6 + 4 unequal charges on the sphere S⁴ with the Gaussian core exp(−3r²)

10 classical particles lie on the unit sphere in ℝ⁵: 6 of kind A with charge q = 1 and 4 of kind B with charge q = 3. A pair at chord distance r has the energy qq′ times exp(−3r²). Enclose the lowest total energy E₀.

Bounds are rounded outwards (lower ones down, upper ones up). Unless stated otherwise, gaps come from the printed bounds.

With t = x·y = 1 − r²/2, two unit charges have f(t) = exp(6t − 6). The zonal polynomials of S⁴ are P₁ = t, P₂ = (5t² − 1)/4, P₃ = (7t³ − 3t)/4, P₄ = (21t⁴ − 14t² + 1)/8, … By the addition theorem, Σ_ij z_i z_j P_k(t_ij) ≥ 0 for any weights z.

First take z = q. Then any h = Σ c_k P_k ≤ f with c₁, c₂, … ≥ 0 gives E₀ ≥ [324c₀ − 42h(1)]/2, as Σq = 18 and Σq² = 42. That is the Delsarte–Yudin problem for M = 54/7 ≈ 7.714 equal particles. If their low multipoles vanished, a particle's partners would have Σ t^j = M⟨t^j⟩ − 1, with the uniform average ⟨t^j⟩, that is −1, 0.5429, −1, … The best h of degree m touches f at the nodes t of their Gauss or Radau rule, with weights w, and proves 21 Σ w f. The table uses the unrounded t and w.
m | t (w) | f(t) | lower bound
1 | −0.149 (6.71) | 0.001014 | 0.143
2 | −1 (0.5), −2/25 (6.21) | 6.144×10⁻⁶, 0.001534 | 0.2001

A single h touches f at the same t for all pairs, whatever their charges. Instead give pairs of the kinds a and b their own h_ab = c_ab + Σ G_k[a, b] P_k ≤ f. If the matrices G_k are positive semidefinite, each multipole term T_k = ½ Σ_ij q_i q_j G_k[a_i, a_j] P_k(t_ij) is nonnegative, and E is a constant plus Σ_pairs qq′(f − h_ab) + Σ T_k. A certificate of degree 2, checked in interval arithmetic, is
h_AA = 0.006376 + 0.02471 P₁ + 0.01834 P₂
h_AB = 0.004716 + 0.01371 P₁ + 0.009 P₂
h_BB = 0.003129 + 0.00761 P₁ + 0.00442 P₂
The G_k pass an exact positivity test, with determinants 7.9×10⁻⁸, 6.3×10⁻⁸. The constant is qq′c_ab for each pair, less ½q² Σ_k G_k[a, a] for each particle:
E₀ ≥ 15 × 0.006376 + 72 × 0.004716 + 54 × 0.003129 − 3 × 0.04305 − 18 × 0.01203 = 0.258468.

Semidefinite programs give the best certificates. The middle columns are the dual optimum's nearest shell with at least 0.05 partners, as t (partners), and are uncertified.
degree | A around A | A around B | B around B | lower bound | seconds
1 | −0.032 (5) | −0.117 (6) | −0.203 (3) | 0.158 | 0.09
2 | 0.117 (4.47) | −0.019 (5.2) | −0.154 (3) | 0.25877 | 0.1
3 | 0.115 (4.48) | −0.017 (5.12) | −0.137 (3) | 0.26293 | 0.2
6 | 0.115 (4.48) | −0.017 (5.12) | −0.137 (3) | 0.26293 | 0.2
12 | 0.115 (4.48) | −0.017 (5.12) | −0.137 (3) | 0.26293 | 0.4

The best of 800 numerical descents has its nearest pairs in these ranges (up to four in a row).
pairs | t (partners) | energy of all such pairs
A around A | 0.14 (2), 0.07 (2.67), −0.97 (0.33) | 0.06452
A around B | 0.01 to −0.05 (5), −0.98 (1) | 0.13707
B around B | −0.12 (3) | 0.06623
So 0.26293 ≤ E₀ ≤ 0.26782. Relative to the upper bound, the gap is 25% with a single h of degree 2, and with matrices 41% at degree 1, 3.4% at 2, 1.8% at 3, 1.8% at 6 and 1.8% at 12.

From unrounded values, the last gap comes from f − h on AB pairs (50%), T₂ (24%), f − h on AA pairs (19%), f − h on BB pairs (6%) and other terms, each no larger (1% in all). In the degree-12 certificate, the top eigenvectors of G₁, G₂, …, times the charges, weight a B 1.64, 1.24, 0.63 times as much as an A, against the charge ratio 3.